Building the Kantorovich potential of six electrons on 13 sites of a square lattice

A finite lattice model has six electrons, at most one per site. The sites are A (2,0), B (3,0), C (0,1), D (1,1), E (2,1), F (3,1), G (0,2), H (1,2), J (2,2), K (3,2), L (1,3), M (2,3), P (3,3):

      A B
  C D E F
  G H J K
    L M P

The Coulomb pair energy 60/r is rounded to w = 60, 42, 30, 27, 21, 20, 19, 17 at squared distances r² = 1, 2, 4, 5, 8, 9, 10, 13. The mean occupations are ρ = A 0.4, B 0.2, C 0.8, D 0.6, E 0.4, F 0.2, G 0.8, H 0.8, J 0.4, K 0.2, L 0.6, M 0.4, P 0.2. A plan is a mixture of configurations (lists of occupied sites) with these means, and V is the least mean repulsion of any plan. No quantum state with these occupations has less.

The pair energies are
   B  C  D  E  F  G  H  J  K  L  M  P
A 60 27 42 60 42 21 27 30 27 19 20 19
B    19 27 42 60 17 21 27 30 17 19 20
C       60 30 20 60 42 27 19 27 21 17
D          60 30 42 60 42 27 30 27 21
E             60 27 42 60 42 27 30 27
F                19 27 42 60 21 27 30
G                   60 30 20 42 27 19
H                      60 30 60 42 27
J                         60 42 60 42
K                            27 42 60
L                               60 30
M                                  60

Given any potential u on the sites, call a configuration's repulsion minus its sum of u its net energy. If c is the lowest of the 1716 net energies, averaging gives V ≥ c + Σ u_i ρ_i. Start from the Fermi–Amaldi potential, 5/6 of Σ_{j≠i} w_ij ρ_j, rounded: u = A 142, B 128, C 159, D 198, E 188, F 152, G 170, H 203, J 199, K 155, L 166, M 165, P 135. The lowest is BDGJLP, with c = 448 − 128 − 198 − 170 − 199 − 166 − 135 = −548, so V ≥ −548 + 1035.6 = 487.6.

If every lowest configuration has at most k electrons in a set S, but ρ(S) > k, raising u on S by δ gains δ(ρ(S) − k), until a fuller configuration ties. Each step scans many sets for an S with a large gain. It lists the configurations that are lowest, then one that ties with them soonest and its present net energy.
1. S = CGH has ρ = 2.4 but gets 1 from BDGJLP. BCEGHM has 3 there, at 499 − 128 − 159 − 188 − 170 − 203 − 165 = −514, so δ = 34/2 = 17. Now u = (142, 128, 176, 198, 188, 152, 187, 220, 199, 155, 166, 165, 135), c = −565, V ≥ 511.4.
2. S = CDGHL has ρ = 3.6 but gets 3 from BCEGHM, BCEHLP, BDGJLP. BCDHKL has 4 there, at 496 − 128 − 176 − 198 − 220 − 155 − 166 = −547, so δ = 18. Now u = (142, 128, 194, 216, 188, 152, 205, 238, 199, 155, 184, 165, 135), c = −619, V ≥ 522.2.
3. S = ACDEHJ has ρ = 3.4 but gets at most 3 from BCDHKL, BCEGHM, BCEHLP, BDGJLP. ACDHKL has 4 there, at 524 − 142 − 194 − 216 − 238 − 155 − 184 = −605, so δ = 14. Now u = (156, 128, 208, 230, 202, 152, 205, 252, 213, 155, 184, 165, 135), c = −661, V ≥ 527.8.
4. S = DEGHJKLMP has ρ = 4.4 but gets 4 from ACDHKL, ACGHJP, BCDHKL, BCEGHM, BCEHLP. CEGHKM has 5 there, at 534 − 208 − 202 − 205 − 252 − 155 − 165 = −653, so δ = 8. Now u = (156, 128, 208, 238, 210, 152, 213, 260, 221, 163, 192, 173, 143), c = −693, V ≥ 531.
5. S = HJLM has ρ = 2.2 but gets 2 from ACDHKL, ACGHJP, BCDHKL, BCEGHM, BCEHLP, CEGHKM. BCDHJL has 3 there, at 561 − 128 − 208 − 238 − 260 − 221 − 192 = −686, so δ = 7. Now u = (156, 128, 208, 238, 210, 152, 213, 267, 228, 163, 199, 180, 143), c = −707, V ≥ 532.4.
6. S = ACDEGHJLM has ρ = 5.2 but gets at most 5 from ACDHKL, ACGHJP, BCDHJL, BCDHKL, BCEGHM, BCEHLP, CEGHKM. ACDGJL has 6 there, at 541 − 156 − 208 − 238 − 213 − 228 − 199 = −701, so δ = 6. Now u = (162, 128, 214, 244, 216, 152, 219, 273, 234, 163, 205, 186, 143), c = −737, V ≥ 533.6.
7. S = DFGH has ρ = 2.4 but gets 2 from ACDGJL, ACDHJL, ACDHKL, ACGHJP, BCDHJL, BCEGHM, CEGHKM. CDFGJL has 3 there, at 534 − 214 − 244 − 152 − 219 − 234 − 205 = −734, so δ = 3. Now u = (162, 128, 214, 247, 216, 155, 222, 276, 234, 163, 205, 186, 143), c = −743, V ≥ 534.8.
8. S = GHL has ρ = 2.2 but gets 2 from ACDGJL, ACDHJL, ACDHKL, ACGHJP, BCDHJL, BCEGHM, CDFGJL, CEGHKM. ADGHKL has 3 there, at 534 − 162 − 247 − 222 − 276 − 163 − 205 = −741, so δ = 2. Now u = (162, 128, 214, 247, 216, 155, 224, 278, 234, 163, 207, 186, 143), c = −747, V ≥ 535.2.
9. S = FHLMP has ρ = 2.2 but gets at most 2 from ACDGJL, ACDHJL, ACDHKL, ACGHJP, ADGHKL, BCDHJL, BCEGHM, CDFGJL, CEGHKL, CEGHKM. CDEHLP has 3 there, at 560 − 214 − 247 − 216 − 278 − 207 − 143 = −745, so δ = 2. Now u = (162, 128, 214, 247, 216, 157, 224, 280, 234, 163, 209, 188, 145), c = −751, V ≥ 535.6.

No set is short now, yet the lowest configurations still can't be mixed into ρ. Maximizing over all potentials at once, a linear program, gives u = (162, 128, 217, 249, 214, 155, 226, 280, 234, 163, 219, 200, 147), c = −766 and V ≥ 535.8. Its lowest configurations do yield a plan, which attains that bound:
probability | configuration | repulsion | sum of u
0.2 | ACDHJL | 595 | 1361
0.2 | ADGHKM | 514 | 1280
0.2 | BCEGHM | 499 | 1265
0.2 | CDFGJL | 534 | 1300
0.2 | CEGHLP | 537 | 1303
Hence V = 0.2·595 + 0.2·514 + 0.2·499 + 0.2·534 + 0.2·537 = 535.8, which is 84.68 below the mean field, Σ_{i<j} w_ij ρ_i ρ_j = 620.48. Relative to that 84.68, the gap was 57% initially, 16% after step 2, 4.0% after step 5, 1.2% after step 7 and 0.24% after step 9.

Other starting points would have given:
trial potential | u, rounded | lowest | V ≥ | gap
zero | 0, 0, 0, 0, 0, 0, 0, 0, 0, 0, 0, 0, 0 | ACFGLP | 413 | 145%
the Hartree potential Σ_{j≠i} w_ij ρ_j | 170, 153, 191, 237, 226, 182, 203, 243, 238, 186, 199, 198, 162 | BDGJLP | 496.6 | 46%
the potential of ρ less the one unit of charge nearest the site (its own first) | 134, 109, 179, 213, 190, 134, 191, 231, 202, 138, 175, 162, 118 | BCEGHM | 525.6 | 12%